Spectral gap of a quantum graph with 13 vertices and 21 wires

The wires are AC, BK, CG, CL, DG of length 1; BD, BE, DK, EH, HI of length 2; AB, AI, FI of length 3; AG, DI, EF, FH, FK, HJ, JK, JM of length 4. The Hamiltonian is −d²/dx², with ψ continuous and outgoing slopes that add up to zero at each vertex, so λ₁ = 0. Bound the gap λ₂. Which wire's length matters most?

Bounds are rounded outwards (lower ones down, upper ones up). Percentages and ratios come from the printed bounds.

Cutting CL or JM disconnects the graph, so rearrangement compares it only with an interval of the same length 56 (Nicaise): λ₂ ≥ π²/3136 ≥ 0.00314.

From above, take ψ linear on each wire, with A = −3, B = −1, C = −3, D = −2, E = −1, F = −1, G = −3, H = 0, I = −2, J = 7, K = 0, L = −3, M = 12.

wire | ℓ | ∫ψ′² | ∫ψ | ∫ψ²
AB | 3 | 4/3 | −6 | 13
AC | 1 | 0 | −3 | 9
AG | 4 | 0 | −12 | 36
AI | 3 | 1/3 | −15/2 | 19
BD | 2 | 1/2 | −3 | 14/3
BE | 2 | 0 | −2 | 2
BK | 1 | 1 | −1/2 | 1/3
CG | 1 | 0 | −3 | 9
CL | 1 | 0 | −3 | 9
DG | 1 | 1 | −5/2 | 19/3
DI | 4 | 0 | −8 | 16
DK | 2 | 2 | −2 | 8/3
EF | 4 | 0 | −4 | 4
EH | 2 | 1/2 | −1 | 2/3
FH | 4 | 1/4 | −2 | 4/3
FI | 3 | 1/3 | −9/2 | 7
FK | 4 | 1/4 | −2 | 4/3
HI | 2 | 2 | −2 | 8/3
HJ | 4 | 49/4 | 14 | 196/3
JK | 4 | 49/4 | 14 | 196/3
JM | 4 | 25/4 | 38 | 1108/3
all | 56 | 161/4 | −2 | 644

With its mean removed, λ₂ ≤ (161/4)/(644 − (−2)²/56) = 1127/18030 ≤ 0.06251.

On all such functions, ∫ψ′² − 0.06∫ψ² has the diagonal (1.697, 2.173, 2.94, 2.07, 1.09, 0.7833, 2.13, 1.26, 1.177, 0.51, 1.78, 0.98, 0.17) and the off-diagonals −1.01 for ℓ = 1, −0.52 for ℓ = 2, −0.3633 for ℓ = 3 and −0.29 for ℓ = 4. Of its pivots 1.70, 2.10, 2.32, 1.94, 0.951, 0.695, 0.881, 0.678, −0.345, 0.746, 3.45, 0.395, 0.0061, one is negative, so these functions' gap exceeds 0.06. The rest of a general ψ vanishes at the vertices, adds its energy without a cross term, and costs at least π²/16. By Cauchy–Schwarz, 1/λ₂ ≤ 1/0.06 + 16/π², so λ₂ ≥ 0.05468. Dividing the wires into equal elements, the same two arguments give:

length | nodes | lower | upper | width/upper | time
1 | 48 | 0.05724 | 0.05759 | 0.61% | 3 ms
1/2 | 104 | 0.057294 | 0.057378 | 0.15% | 8 ms
1/4 | 216 | 0.057305 | 0.057327 | 0.038% | 30 ms
1/8 | 440 | 0.0573082 | 0.0573136 | 0.0094% | 0.1 s

On a wire of length ℓ, a solution of energy k² is fixed by its end values, which allows an exact count. The number of levels below k² is Σ⌊kℓ/π⌋ plus the number of negative Gaussian pivots of the vertex matrix with diagonal Σ cot kℓ and off-diagonals −1/sin kℓ.

Here every kℓ is below π, so only the pivots count.

k | pivots, A to M | count
0.23939 | 7.09, 8.77, 9.69, 8.11, 3.98, 2.88, 3.68, 2.80, −1.55, 3.05, 14.0, 1.64, 3.5×10⁻⁵ | 1
0.2394 | 7.09, 8.77, 9.69, 8.11, 3.98, 2.88, 3.68, 2.80, −1.55, 3.05, 14.0, 1.64, −6.7×10⁻⁵ | 2

The count alone gives 0.0573075 ≤ λ₂ ≤ 0.0573124, and its lower bound is 18 times the first one. The elements' best lower bound is sharper, so in all 0.0573082 ≤ λ₂ ≤ 0.0573124.

Shortening a wire cannot lower λ₂. Here each in turn loses a length of 1/2.

wire | trial ψ at its vertices | new λ₂ ≥ | new λ₂ ≤ | change of midpoint
HJ | 0, 7 | 0.060090 | 0.060091 | +4.9%
JK | 7, 0 | 0.060554 | 0.060555 | +5.7%
JM | 7, 12 | 0.063138 | 0.063139 | +10%
AB | −3, −1 | 0.057737 | 0.057738 | +0.75%
DK | −2, 0 | 0.057911 | 0.057912 | +1.0%
HI | 0, −2 | 0.058071 | 0.058072 | +1.3%
AI | −3, −2 | 0.057698 | 0.057699 | +0.68%
BD | −1, −2 | 0.057530 | 0.057532 | +0.39%
BK | −1, 0 | 0.058063 | 0.058064 | +1.3%
DG | −2, −3 | 0.057983 | 0.057984 | +1.2%
EH | −1, 0 | 0.057557 | 0.057558 | +0.43%
FH | −1, 0 | 0.057417 | 0.057418 | +0.19%
FI | −1, −2 | 0.057413 | 0.057415 | +0.18%
FK | −1, 0 | 0.057355 | 0.057356 | +0.08%
AC | −3, −3 | 0.057683 | 0.057684 | +0.65%
AG | −3, −3 | 0.057724 | 0.057725 | +0.72%
BE | −1, −1 | 0.057427 | 0.057428 | +0.20%
CG | −3, −3 | 0.057699 | 0.057700 | +0.68%
CL | −3, −3 | 0.057694 | 0.057695 | +0.67%
DI | −2, −2 | 0.057487 | 0.057488 | +0.31%
EF | −1, −1 | 0.057354 | 0.057355 | +0.08%

Among these, the largest rise is 10%, for JM.